Three charges in a plane: a lower bound from the local energy, built term by term

Particles 1, 2 and 3 move in the xy plane with masses 1, 2 and 2 and charges −1, −1 and 4, and their centre of mass is at rest. The distances of 1 and 2 from 3 are a and b, and from each other u. Throughout, ∇² stands for Σ∇ᵢ²/mᵢ and ∇f·∇g for Σ∇ᵢf·∇ᵢg/mᵢ, summed over the moving particles. E is the ground-state energy. In units with ħ = 1, in which the Coulomb energy of unit charges at unit distance is 1,
  H = −∇²/2 + V, with V = −4/a − 4/b + 1/u.
A large variational calculation gives E ≈ −47.1624 (computed), and the continuum starts at −32. The task is to prove a lower bound without a basis set.

The configurations are |a − b| ≤ u ≤ a + b. The cosines of the triangle's angles at 1, 2 and 3 are c₁ = (a² + u² − b²)/(2au), c₂ = (b² + u² − a²)/(2bu) and c = (a² + b² − u²)/(2ab). The lowest state is unique and has no nodes, so it is a function of a, b and u. With Δ = ∇²,
  |∇a|² = 3/2, |∇b|² = 1, |∇u|² = 3/2, ∇a·∇b = c/2, ∇a·∇u = c₁, ∇b·∇u = c₂/2, Δa = 3/(2a), Δb = 1/b, Δu = 3/(2u).

The local energy of φ = exp(−S) is
  W = Hφ/φ = V + ΔS/2 − |∇S|²/2.
For any state ψ of this form, integration by parts gives ⟨ψ|H − W|ψ⟩ = ∫|∇ψ − ψ∇φ/φ|²/2 ≥ 0, so E ≥ inf W (Barta's inequality). Here S must be finite inside the region. It may have cusps, but no kink across a surface, which would add a delta function to W. W is concave in the coefficients of S, so optimizing them is a convex problem with one constraint for each configuration, and only a few constraints are active. Adding a multiple of f to S changes W at the rate Δf/2 − ∇S·∇f. It can raise the best bound by at most its coefficient times the sum of these rates, weighted by the active constraints' Lagrange multipliers. Limits are for ε → 0⁺. Where W diverges, the constraint is that its leading coefficient is not negative, and the rates are those of that coefficient. The rates use the printed coefficients. Multipliers and optimized values are only computed. The multipliers add up to 1, apart from those where W diverges, and negligible ones are left out. “Proved” means that W ≥ the bound, with its denominators cleared, was verified rigorously for all configurations by Bernstein subdivision. Proved bounds are rounded down, and the gaps and their percentages come from the bounds and E as printed.

Start with S = αa + βb + γu, for which
  W = (3α − 16)/(4a) + (β − 8)/(2b) + (3γ + 4)/(4u) − 3α²/4 − β²/2 − 3γ²/4 − αβc/2 − αγc₁ − βγc₂/2.
With γ = 0, β = 8 and α = 5.4, E ≥ −76 is proved, which leaves a gap of 29 to the computed E.
At the optimum, the active constraints are:
  (1) a = 1/ε + 0.2, b = 0.2, u = 1/ε (particle 1 far away, in line on the same side of 3): W → −3α²/4 − αβ/2 − αγ − β²/2 + βγ/2 − 3γ²/4 + 5β/2 − 20, multiplier 0.5
  (2) a = 0.2, b = 1/ε + 0.2, u = 1/ε (particle 2 far away, in line on the same side of 3): W → −3α²/4 − αβ/2 + αγ − β²/2 − βγ/2 − 3γ²/4 + 15α/4 − 20, multiplier 0.5
  (3) a = 0.2 + ε, b = ε, u = 0.2 (particle 2 at 3, in line on the same side of 3): εW → β/2 − 4, multiplier 19
  (4) a = ε, b = 0.2 + ε, u = 0.2 (particle 1 at 3, in line on the same side of 3): εW → 3α/4 − 4, multiplier 14
Constraint (1) lies on a = 1/ε + ℓ, b = ℓ, u = 1/ε for some ℓ, where
  W → (β − 8)/(2ℓ) − (0.5α + β − 0.5γ)²/2 − 5(α + γ)²/8.

Each new term comes from a scan of simple ones, with constants sized from the variational wave function. Every candidate in turn is added, with all the coefficients roughly optimized, and one is picked by how much of the gap it closes, with a penalty for a long Δf. The other candidates shown are sampled afterwards, favouring those that gain, but leaving out any that beat it or nearly tie. Pairs of the candidates shown are tried too, though some may be skipped. A pair is kept only if it looks clearly better than those tried that include the term picked and have no tiny coefficient. The search also tries dropping a term that it added earlier, or changing any constant in it. These tries are reported only when they are adopted.

Round 1. About 190 candidates are tried for a term δf, including these:
  f = 1/(0.5 + a + b + u), Δf = −3/(2a(0.5 + a + b + u)²) − 1/(b(0.5 + a + b + u)²) − 3/(2u(0.5 + a + b + u)²) + 2(4 + c + 2c₁ + c₂)/(0.5 + a + b + u)³.
  f = ab/(a + b), Δf = (2a⁴ − ab³ − 2abu² + 3b⁴)/(2ab(a + b)³).
  f = ln(0.2 + a + b + u), Δf = 3/(2a(0.2 + a + b + u)) + 1/(b(0.2 + a + b + u)) + 3/(2u(0.2 + a + b + u)) − (4 + c + 2c₁ + c₂)/(0.2 + a + b + u)².
One more from the sample is left out, because its weighted sum of rates is unreliable.
With all the coefficients optimized again:
  f | rates at (1), (2), (3), (4) | weighted sum | best δ | bound
  1/(0.5 + a + b + u) | 0, 0, −0.62, −0.93 | −25 | no gain (meaning under about 1% of what is left to gain)
  ab/(a + b) | −8.2, −8.4, 0.5, 0.75 | 12 | 0.86 | −69.3
  ln(0.2 + a + b + u) | 0, 0, 0.83, 1.3 | 34 | no gain
Keep ab/(a + b), so that S = αa + βb + γu + δab/(a + b).
With δ = 0.9, γ = 2, β = 7.1 and α = 4.52, E ≥ −70 is proved, which leaves a gap of 23.
At the optimum, the active constraints are:
  (1) a = 1/ε² + 1/ε, b = 1/ε, u = 1/ε² (both far away, in line on the same side of 3): W → −3α²/4 − αβ/2 − αγ − αδ/2 − β²/2 + βγ/2 − βδ − 3γ²/4 + γδ/2 − δ²/2, multiplier 1
  (2) a = 0.2 + ε, b = ε, u = 0.2 (particle 2 at 3, in line on the same side of 3): εW → β/2 + δ/2 − 4, multiplier 13
  (3) a = 0.325ε, b = ε, u = 1.325ε (both at 3, in line on opposite sides of 3): the coefficient of 1/ε in W, multiplier 5.4

Round 2. About 190 candidates are tried for a term ηf, including these:
  f = bu/(0.5 + a + b + u).
  f = 1/(1 + a + u), Δf = −3/(2a(1 + a + u)²) − 3/(2u(1 + a + u)²) + 2(3 + 2c₁)/(1 + a + u)³.
  f = (u − a)²/(0.2 + a + u)³, Δf = −3(u − a)/(a(0.2 + a + u)³) + 3(u − a)/(u(0.2 + a + u)³) + 2(3 − 2c₁)/(0.2 + a + u)³ − 9(u − a)²/(2a(0.2 + a + u)⁴) − 9(u − a)²/(2u(0.2 + a + u)⁴) + 12(3 + 2c₁)(u − a)²/(0.2 + a + u)⁵.
  f = ln(0.1 + a + b), Δf = 3/(2a(0.1 + a + b)) + 1/(b(0.1 + a + b)) − (5 + 2c)/(2(0.1 + a + b)²).
  f = ln(0.05 + a² + u²), Δf = 80(3 + 10a² + 20b² + 10u²)/(1 + 20a² + 20u²)².
  f = bu/(2 + a + b + u), Δf = 3b/(2u(2 + a + b + u)) + u/(b(2 + a + b + u)) + c₂/(2 + a + b + u) − 3bu/(2a(2 + a + b + u)²) − b(9 + 4c₁ + 2c₂)/(2(2 + a + b + u)²) − u(3 + c + c₂)/(2 + a + b + u)² + 2bu(4 + c + 2c₁ + c₂)/(2 + a + b + u)³.
With all the coefficients optimized again:
  f | rates at (1), (2), (3) | weighted sum | best η | bound
  bu/(0.5 + a + b + u) | −4.6, 0.11, 0 | −3.2 | −0.88 | −68.3
  1/(1 + a + u) | 0, 0, −2.9 | −16 | −1.2 | −61.1
  (u − a)²/(0.2 + a + u)³ | 0, 0, 0 | 0 | no gain
  ln(0.1 + a + b) | 0, 1.7, 28 | 170 | 0.15 | −59.6
  ln(0.05 + a² + u²) | 0, 0, 0 | 0 | no gain
  bu/(2 + a + b + u) | −4.6, 0.042, 0 | −4.1 | −0.88 | −68.3
Keep ln(0.1 + a + b), so that S = αa + βb + γu + δab/(a + b) + η ln(0.1 + a + b).
With η = 0.15, δ = 2, γ = 2, β = 6.2 and α = 3.43, E ≥ −60 is proved, which leaves a gap of 13.
At the optimum, the active constraints are:
  (1) a = 0.316, b = 0.043, u = 0.273 (in line on the same side of 3): multiplier 0.56
  (2) a = 0.041, b = 0.288, u = 0.247 (in line on the same side of 3): multiplier 0.19
  (3) a = 0.042, b = 0.135, u = 0.133 (78° apart as seen from 3): multiplier 0.13
  (4) a = 0.031, b = 0.039, u = 0.07 (in line on opposite sides of 3): multiplier 0.12

Round 3. About 190 candidates are tried for a term ζf, including these:
  f = (u − a)²/(1 + a + u)³, Δf = −3(u − a)/(a(1 + a + u)³) + 3(u − a)/(u(1 + a + u)³) + 2(3 − 2c₁)/(1 + a + u)³ − 9(u − a)²/(2a(1 + a + u)⁴) − 9(u − a)²/(2u(1 + a + u)⁴) + 12(3 + 2c₁)(u − a)²/(1 + a + u)⁵.
  f = (a − b)²/(0.1 + u), Δf = 3(a − b)/(a(0.1 + u)) − 2(a − b)/(b(0.1 + u)) + (5 − 2c)/(0.1 + u) − 3(a − b)²/(2u(0.1 + u)²) + 2(a − b)(c₂ − 2c₁)/(0.1 + u)² + 3(a − b)²/(0.1 + u)³.
  f = (a − b)²/(1 + u), Δf = 3(a − b)/(a(1 + u)) − 2(a − b)/(b(1 + u)) + (5 − 2c)/(1 + u) − 3(a − b)²/(2u(1 + u)²) + 2(a − b)(c₂ − 2c₁)/(1 + u)² + 3(a − b)²/(1 + u)³.
  f = b²/(0.2 + a + b + u), Δf = 4/(0.2 + a + b + u) − 3b²/(2a(0.2 + a + b + u)²) − 3b²/(2u(0.2 + a + b + u)²) − b(5 + 2c + 2c₂)/(0.2 + a + b + u)² + 2b²(4 + c + 2c₁ + c₂)/(0.2 + a + b + u)³.
With all the coefficients optimized again:
  f | rates at (1), (2), (3), (4) | weighted sum | best ζ | bound
  (u − a)²/(1 + a + u)³ | 0.063, 0.55, 0.51, −0.42 | 0.16 | no gain
  (a − b)²/(0.1 + u) | −17, −26, −1.2, 20 | −12 | −0.52 | −54.7
  (a − b)²/(1 + u) | −4.4, −6.3, −0.28, 3.1 | −3.3 | −0.61 | −58.1
  b²/(0.2 + a + b + u) | 1.4, −6.6, −1.6, 3.7 | −0.23 | no gain
Keep (a − b)²/(0.1 + u), so that S = αa + βb + γu + δab/(a + b) + η ln(0.1 + a + b) + ζ(a − b)²/(0.1 + u).
With ζ = −0.52, η = 0.09, δ = 0.3, γ = 1.4, β = 6.9 and α = 4.14, E ≥ −55 is proved, which leaves a gap of 7.8.
At the optimum, the active constraints are:
  (1) a = 0.103, b = 0.118, u = 0.131 (72° apart as seen from 3): multiplier 0.42
  (2) a = 0.162, b = 0.027, u = 0.143 (42° apart as seen from 3): multiplier 0.31
  (3) a = 0.045, b = 0.111, u = 0.112 (80° apart as seen from 3): multiplier 0.2
  (4) a = 1/ε² + 1/ε, b = 1/ε, u = 1/ε² (both far away, in line on the same side of 3): multiplier 0.07
  (5) a = ε², b = ε + ε², u = ε (both at 3, in line on the same side of 3): ε²W → 3α/4 + 3δ/4 + 15η/2 − 4, multiplier 1.9

Round 4. About 190 candidates are tried for a term κf, including these:
  f = ln(0.1 + u²), Δf = 60/(1 + 10u²)².
  f = (u − a)²/(0.05 + b), Δf = −3(u − a)/(a(0.05 + b)) + 3(u − a)/(u(0.05 + b)) + 2(3 − 2c₁)/(0.05 + b) − (u − a)²/(b(0.05 + b)²) + 2(c − c₂)(u − a)/(0.05 + b)² + 2(u − a)²/(0.05 + b)³.
  f = ln(0.5 − a + b + u), Δf = −3/(2a(0.5 − a + b + u)) + 1/(b(0.5 − a + b + u)) + 3/(2u(0.5 − a + b + u)) − (4 − c − 2c₁ + c₂)/(0.5 − a + b + u)².
  f = au/(0.2 + a + u), Δf = 3a/(2u(0.2 + a + u)) + 3u/(2a(0.2 + a + u)) + 2c₁/(0.2 + a + u) − a(9 + 4c₁)/(2(0.2 + a + u)²) − u(9 + 4c₁)/(2(0.2 + a + u)²) + 2au(3 + 2c₁)/(0.2 + a + u)³.
  f = bu/(0.1 + b + u), Δf = 3b/(2u(0.1 + b + u)) + u/(b(0.1 + b + u)) + c₂/(0.1 + b + u) − b(9 + 2c₂)/(2(0.1 + b + u)²) − u(3 + c₂)/(0.1 + b + u)² + bu(5 + 2c₂)/(0.1 + b + u)³.
  f = ln(0.1 + b + u), Δf = 1/(b(0.1 + b + u)) + 3/(2u(0.1 + b + u)) − (5 + 2c₂)/(2(0.1 + b + u)²).
  f = (b − u)²/(0.2 + a)², Δf = 2(b − u)/(b(0.2 + a)²) − 3(b − u)/(u(0.2 + a)²) + (5 − 2c₂)/(0.2 + a)² − 3(b − u)²/(a(0.2 + a)³) + 4(2c₁ − c)(b − u)/(0.2 + a)³ + 9(b − u)²/(0.2 + a)⁴.
With all the coefficients optimized again:
  f | rates at (1), (2), (3), (4), (5) | weighted sum | best κ | bound
  ln(0.1 + u²) | 6.6, 12, 11, 0, 0 | 8.7 | 0.47 | −52.6
  (u − a)²/(0.05 + b) | 12, 5.3, 9.0, −8.8, 0 | 7.9 | 0.14 | −54.2
  ln(0.5 − a + b + u) | −9.9, 32, −22, 0, −1.5 | −1.5 | no gain
  au/(0.2 + a + u) | −1.2, −0.83, 1.2, −3.1, 0 | −0.74 | −0.27 | −54.6
  bu/(0.1 + b + u) | −2.4, 2.0, −1.7, −8.8, 0 | −1.3 | −0.36 | −54.6
  ln(0.1 + b + u) | −28, 29, −27, 0, 0 | −8.2 | no gain
  (b − u)²/(0.2 + a)² | 20, 11, 26, 0, 0 | 17 | 0.11 | −53.5
Keep ln(0.1 + u²), so that S = αa + βb + γu + δab/(a + b) + η ln(0.1 + a + b) + ζ(a − b)²/(0.1 + u) + κ ln(0.1 + u²).
With κ = 0.5, ζ = −0.7, η = 0.16, δ = 0.08, γ = 0.03, β = 6.6 and α = 3.86, E ≥ −52.8 is proved, which leaves a gap of 5.6.
At the optimum, the active constraints are:
  (1) a = 0.26, b = 0.25, u = 0.29 (69° apart as seen from 3): multiplier 0.43
  (2) a = 0.041, b = 0.062, u = 0.065 (75° apart as seen from 3): multiplier 0.23
  (3) a = 0.311, b = 0.094, u = 0.297 (73° apart as seen from 3): multiplier 0.22
  (4) a = 0.074, b = 0.013, u = 0.061 (in line on the same side of 3): multiplier 0.12
  (5) a = ε, b = 1/ε + ε, u = 1/ε (particle 1 at 3, particle 2 far away, in line on the same side of 3): εW → 3α/4 + 3δ/4 − 3ζ/2 − 4, multiplier 2

Round 5. The term ab/(a + b) now adds little, as the others alone can reach −52.6.
Drop it, so that S = αa + βb + γu + η ln(0.1 + a + b) + ζ(a − b)²/(0.1 + u) + κ ln(0.1 + u²).
With κ = 0.5, ζ = −0.73, η = 0.16, γ = 0.02, β = 6.6 and α = 3.9, E ≥ −52.8 is proved, which leaves a gap of 5.6.
At the optimum, the active constraints are:
  (1) a = 0.26, b = 0.25, u = 0.29 (69° apart as seen from 3): multiplier 0.65
  (2) a = 0.05, b = 0.057, u = 0.065 (74° apart as seen from 3): multiplier 0.23
  (3) a = 0.072, b = 0.012, u = 0.06 (in line on the same side of 3): multiplier 0.12
  (4) a = ε, b = 1/ε + ε, u = 1/ε (particle 1 at 3, particle 2 far away, in line on the same side of 3): εW → 3α/4 − 3ζ/2 − 4, multiplier 2.7

Round 6. About 190 candidates are tried for a term δf, including these:
  f = ln(0.1 + a² + b²), Δf = 100(1 + 2a² + 4b² + 2u²)/(1 + 10a² + 10b²)².
  f = u/(0.1 + a + b), Δf = 3/(2u(0.1 + a + b)) − (2c₁ + c₂)/(0.1 + a + b)² − 3u/(2a(0.1 + a + b)²) − u/(b(0.1 + a + b)²) + u(5 + 2c)/(0.1 + a + b)³.
  f = u²/(a + b), Δf = 6/(a + b) − 3u²/(2a(a + b)²) − u²/(b(a + b)²) − 2u(2c₁ + c₂)/(a + b)² + u²(5 + 2c)/(a + b)³.
  f = au/(1 + a + u), Δf = 3a/(2u(1 + a + u)) + 3u/(2a(1 + a + u)) + 2c₁/(1 + a + u) − a(9 + 4c₁)/(2(1 + a + u)²) − u(9 + 4c₁)/(2(1 + a + u)²) + 2au(3 + 2c₁)/(1 + a + u)³.
  f = (a − b)²/(1 + u).
  f = ln(0.1 + (a − b)²), Δf = 3(a − b)/(a(0.1 + (a − b)²)) − 2(a − b)/(b(0.1 + (a − b)²)) + (5 − 2c)/(0.1 + (a − b)²) + 2(2c − 5)(a − b)²/(0.1 + (a − b)²)².
  f = bu/(0.1 + b + u).
With all the coefficients optimized again:
  f | rates at (1), (2), (3), (4) | weighted sum | best δ | bound
  ln(0.1 + a² + b²) | −22, 29, 29, 0 | −4.2 | −0.10 | −52.4
  u/(0.1 + a + b) | 3.5, 16, 25, 0 | 9.0 | 0.086 | −52.2
  u²/(a + b) | 1.9, 18, 31, −0.75 | 7.1 | 0.27 | −51.7
  au/(1 + a + u) | −1.4, 0.90, 1.3, 0.75 | 1.5 | 0.095 | −52.5
  (a − b)²/(1 + u) | 1.7, 2.0, −2.5, −1.5 | −2.8 | −0.15 | −52.5
  ln(0.1 + (a − b)²) | 22, 21, −24, 0 | 16 | 0.0080 | −52.5
  bu/(0.1 + b + u) | −3.3, −0.15, 6.7, 0 | −1.4 | −0.083 | −52.5
Keep u²/(a + b), so that S = αa + βb + γu + η ln(0.1 + a + b) + ζ(a − b)²/(0.1 + u) + κ ln(0.1 + u²) + δu²/(a + b).
With δ = 0.3, κ = 0.5, ζ = −0.83, η = 0.17, γ = −0.58, β = 6.66 and α = 4, E ≥ −51.8 is proved, which leaves a gap of 4.6.
At the optimum, the active constraints are:
  (1) a = 0.36, b = 0.34, u = 0.32 (54° apart as seen from 3): multiplier 0.53
  (2) a = 0.064, b = 0.055, u = 0.063 (63° apart as seen from 3): multiplier 0.35
  (3) a = 0.283, b = 0.008, u = 0.291 (in line on opposite sides of 3): multiplier 0.07
  (4) a = 0.012, b = 0.248, u = 0.26 (in line on opposite sides of 3): multiplier 0.05

Round 7. About 190 candidates are tried for a term νf, including these:
  f = bu/(b + u), Δf = −(2a²bu − 3b⁴ + b³u − 2u⁴)/(2bu(b + u)³).
  f = (u − a)/(0.2 + a + u), Δf = 5(3 + 45a + 45u + 50a² + 100b² + 50u²)(a − u)/(2au(1 + 5a + 5u)³).
  f = b²/(2 + a + b + u), Δf = 4/(2 + a + b + u) − 3b²/(2a(2 + a + b + u)²) − 3b²/(2u(2 + a + b + u)²) − b(5 + 2c + 2c₂)/(2 + a + b + u)² + 2b²(4 + c + 2c₁ + c₂)/(2 + a + b + u)³.
  f = 1/(0.1 + b + u), Δf = −1/(b(0.1 + b + u)²) − 3/(2u(0.1 + b + u)²) + (5 + 2c₂)/(0.1 + b + u)³.
  f = (a − b)²/(0.1 + a + b), Δf = 3(a − b)/(a(0.1 + a + b)) − 2(a − b)/(b(0.1 + a + b)) + (5 − 2c)/(0.1 + a + b) − 3(a − b)²/(2a(0.1 + a + b)²) − (a − b)²/(b(0.1 + a + b)²) − 2(a − b)/(0.1 + a + b)² + (5 + 2c)(a − b)²/(0.1 + a + b)³.
  f = (a − b)²/(1 + a + b)³, Δf = 3(a − b)/(a(1 + a + b)³) − 2(a − b)/(b(1 + a + b)³) + (5 − 2c)/(1 + a + b)³ − 9(a − b)²/(2a(1 + a + b)⁴) − 3(a − b)²/(b(1 + a + b)⁴) − 6(a − b)/(1 + a + b)⁴ + 6(5 + 2c)(a − b)²/(1 + a + b)⁵.
With all the coefficients optimized again:
  f | rates at (1), (2), (3), (4) | weighted sum | best ν | bound
  bu/(b + u) | −3.2, −2.6, 49, −3.2 | 0.66 | no gain
  (u − a)/(0.2 + a + u) | 3.4, 12, −9.6, −180 | −3.7 | no gain
  b²/(2 + a + b + u) | −1.1, 0.45, 0.73, −0.50 | −0.40 | −1.4 | −51.4
  1/(0.1 + b + u) | 24, 120, −240, 43 | 40 | no gain
  (a − b)²/(0.1 + a + b) | 2.4, 9.4, −95, −85 | −6.3 | −0.35 | −50.4
  (a − b)²/(1 + a + b)³ | 0.39, 1.5, −17, −15 | −1.2 | −0.14 | −51.6
Keep (a − b)²/(0.1 + a + b), so that S = αa + βb + γu + η ln(0.1 + a + b) + ζ(a − b)²/(0.1 + u) + κ ln(0.1 + u²) + δu²/(a + b) + ν(a − b)²/(0.1 + a + b).
With ν = −0.4, δ = 0.5, κ = 0.44, ζ = −0.4, η = 0.2, γ = −0.82, β = 6.64 and α = 4.01, E ≥ −50.5 is proved, which leaves a gap of 3.3.

In all, S = 4.01a + 6.64b − 0.82u + 0.2 ln(0.1 + a + b) − 0.4(a − b)²/(0.1 + u) + 0.44 ln(0.1 + u²) + 0.5u²/(a + b) − 0.4(a − b)²/(0.1 + a + b)
gives E ≥ −50.5. The gap is 12% of the first one, and 22% of the binding energy. Optimized, all the terms give −50.4, and leaving out one that was added earlier would give:
  without ln(0.1 + a + b): −70
  without (a − b)²/(0.1 + u): −52.1
  without ln(0.1 + u²): −53.2
  without u²/(a + b): −52.5